First hole band in a continuum model of twisted bilayer WSe₂ at 1.5°, with a 40 meV bias

Take a moiré period of 12.7 nm and a mass of 0.43 mₑ, rounded so that a wave p = (h, j), in reciprocal vectors 60° apart, costs 29|p|² = 29(h² + hj + j²) meV. Summing over g = (1, 0), (−1, 1), (0, −1), and with illustrative couplings, one valley's holes see −42 Σ cos(g·r + 90°) + 20 in layer 1 and −42 Σ cos(g·r − 90°) − 20 in layer 2. Tunnelling out of layer 2 multiplies by −13 Σ exp(iq·r), over q = (−1/3, −1/3), (2/3, −1/3), (−1/3, 2/3). Bloch vector k has p = k + G + K in layer 1 and k + G − K in layer 2, with K = (1/3, 1/3). G is any reciprocal vector. With bands E₁(k) ≤ E₂(k) ≤ …, bound the first one's width W and the gap Δ = min E₂ − max E₁, and test whether the band is topological.

Bounds not marked as approximate are rounded outwards (lower ones down, upper ones up), scaled squared distances up and margins down. Percentages and bounds on W and Δ come from the printed numbers.

The potential is at least −129.2 and the tunnelling at most 39 in norm, so H ≥ 29|p|² − 168.2. Using that on the waves beyond a cutoff, in the Schur complement, gives a lower matrix to set against Ritz's. At Γ and ±K, combine each wave with its turns by 120°, which takes (1, 0) to (−1, 1), and by 240°, weighted by 1, ωᵐ and ω²ᵐ, with ω = exp(2πi/3). H conserves this rotation index m, and the waves with |p|² ≤ 1/3 give these small matrices:

k | m | layer: diagonal entry | size of coupling | lowest level ≤ | with more waves
Γ | 0 | 1: 29/3 + 20 − 42 cos 90° = 89/3; 2: 29/3 − 20 − 42 cos 90° = −31/3 | 26 | −23.135 | [−36.935, −36.934]
Γ | 1 | 1: 29/3 + 20 − 42 cos 210° ≈ 66.040; 2: 29/3 − 20 − 42 cos 210° ≈ 26.040 | 13 | 22.187 | [−33.959, −33.958]
Γ | 2 | 1: 29/3 + 20 − 42 cos 330° ≈ −6.7064; 2: 29/3 − 20 − 42 cos 330° ≈ −46.7064 | 13 | −50.560 | [−77.649, −77.648]
K | 0 | 1: 29/3 + 20 − 42 cos 90° = 89/3; 2: −20 | 13√3 | −28.688 | [−77.778, −77.777]
K | 1 | 1: 29/3 + 20 − 42 cos 330° ≈ −6.706 | – | −6.706 | [−38.421, −38.420]
K | 2 | 1: 29/3 + 20 − 42 cos 210° ≈ 66.040 | – | 66.040 | [−33.049, −33.048]
−K | 0 | 1: 20; 2: 29/3 − 20 − 42 cos 90° = −31/3 | 13√3 | −22.314 | [−41.275, −41.274]
−K | 1 | 2: 29/3 − 20 − 42 cos 330° ≈ −46.706 | – | −46.706 | [−77.636, −77.635]
−K | 2 | 2: 29/3 − 20 − 42 cos 210° ≈ 26.040 | – | 26.040 | [−33.363, −33.362]

In the whole zone |k| ≤ 1/√3, and one lower matrix serves for all levels below −37 if the omitted waves lie higher:

waves | omitted waves at least | upper − lower for E₁ and E₂ at the corners
24 | 29(√(13/3) − 1/√3)² − 168.2 ≈ −103 | no bound
42 | 29(√(19/3) − 1/√3)² − 168.2 ≈ −59 | no bound
72 | 29(√(31/3) − 1/√3)² − 168.2 ≈ 33 | up to about 0.28
108 | 29(√(49/3) − 1/√3)² − 168.2 ≈ 180 | up to about 0.0031
180 | 29(√(76/3) − 1/√3)² − 168.2 ≈ 408 | up to about 4.4×10⁻⁶

The rotations and a mirror with complex conjugation leave 1/6 of the zone, a triangle with corners Γ = (0, 0), K′ = (2/3, −1/3) and K = (1/3, 1/3) (K′ is equivalent to −K). Cut it into cells, and let μ ≤ E₁ be the lower matrix's least eigenvalue. For any point c, μ − 29|k − c|² is concave in k, so its least value at the corners bounds the whole cell. With rounded entries, four triangles give E₁ ≥ −79.544:

corners | μ there | c | 29 × squared distance to c | least difference
Γ, (1/3, −1/6), (1/6, 1/6) | −77.649, −77.658, −77.705 | (0.17, 0) | 0.839, 0.790, 0.790 | −78.495
(1/6, 1/6), (1/3, −1/6), K | −77.705, −77.658, −77.778 | (0.33, 0.09) | 0.581, 1.886, 1.741 | −79.544
(1/3, −1/6), (1/2, 0), K | −77.658, −77.701, −77.778 | (0.33, 0.09) | 1.886, 0.630, 1.741 | −79.544
(1/3, −1/6), K′, (1/2, 0) | −77.658, −77.636, −77.701 | (0.5, −0.16) | 0.840, 0.840, 0.743 | −78.498

From above, freeze each cell's lowest state at its centre. Its energy is convex in k, so the corners prove E₁ ≤ −75.745:

corners | frozen state's energy there
Γ, (1/3, −1/6), (1/6, 1/6) | −76.831, −76.853, −76.881
(1/6, 1/6), (1/3, −1/6), K | −77.442, −75.747, −75.931
(1/3, −1/6), (1/2, 0), K | −75.745, −77.437, −75.933
(1/3, −1/6), K′, (1/2, 0) | −76.849, −76.815, −76.876

E₂ is bounded from below like E₁, after adding to the lower matrix a large multiple of the projector on the centre's lowest state, which has rank one. Conversely, E₁ ≤ −77.77731 at K, E₁ ≥ −77.63553 at −K and E₂ ≤ −41.27436 at K′, so Δ ≤ 36.36117 and W ≥ 0.14178. The slack is the distance to that, as a share of it. Now bisect the worst cell repeatedly, each half keeping its parent's bound if that is better. Here the corner values and distances aren't rounded.

triangles, at most | min E₁ ≥ | max E₁ ≤ | min E₂ ≥ | W ≤ | slack | time
4 | −79.531 | −75.745 | −41.467 | 3.786 | 2570% | 0.99 s
16 | −78.202 | −77.160 | −41.275 | 1.042 | 635% | 3.6 s
64 | −77.816 | −77.530 | −41.275 | 0.286 | 102% | 9.1 s
256 | −77.7774 | −77.6284 | −41.2745 | 0.1490 | 5.1% | 33 s
1024 | −77.77735 | −77.63552 | −41.27443 | 0.14183 | 0.035% | 55 s

So 0.14178 ≤ W ≤ 0.14183 and 36.36109 ≤ Δ ≤ 36.36117 meV. The band is isolated, with Δ/W ≥ 256, and has m = 2, 0 and 1 at Γ, K and −K. Up to sign, their sum is the Chern number modulo 3, so that is a multiple of 3, perhaps zero.

As the phase varies from its 90°, these are the lowest state's m and the least margin by which it lies below the next:

phase | Γ | K | −K
10° | 0, by 54 | 0, by 54 | 0, by 54
40° | 0, by 45 | 0, by 47 | 0, by 45
70° | 2, by 6.2 | 0, by 14 | 1, by 5.9
100° | 2, by 39 | 0, by 39 | 1, by 38
130° | 2, by 39 | 0, by 39 | 1, by 38
160° | 2, by 33 | 0, by 36 | 1, by 33

So bands 1 and 2 touch at Γ and −K between 40 and 70°.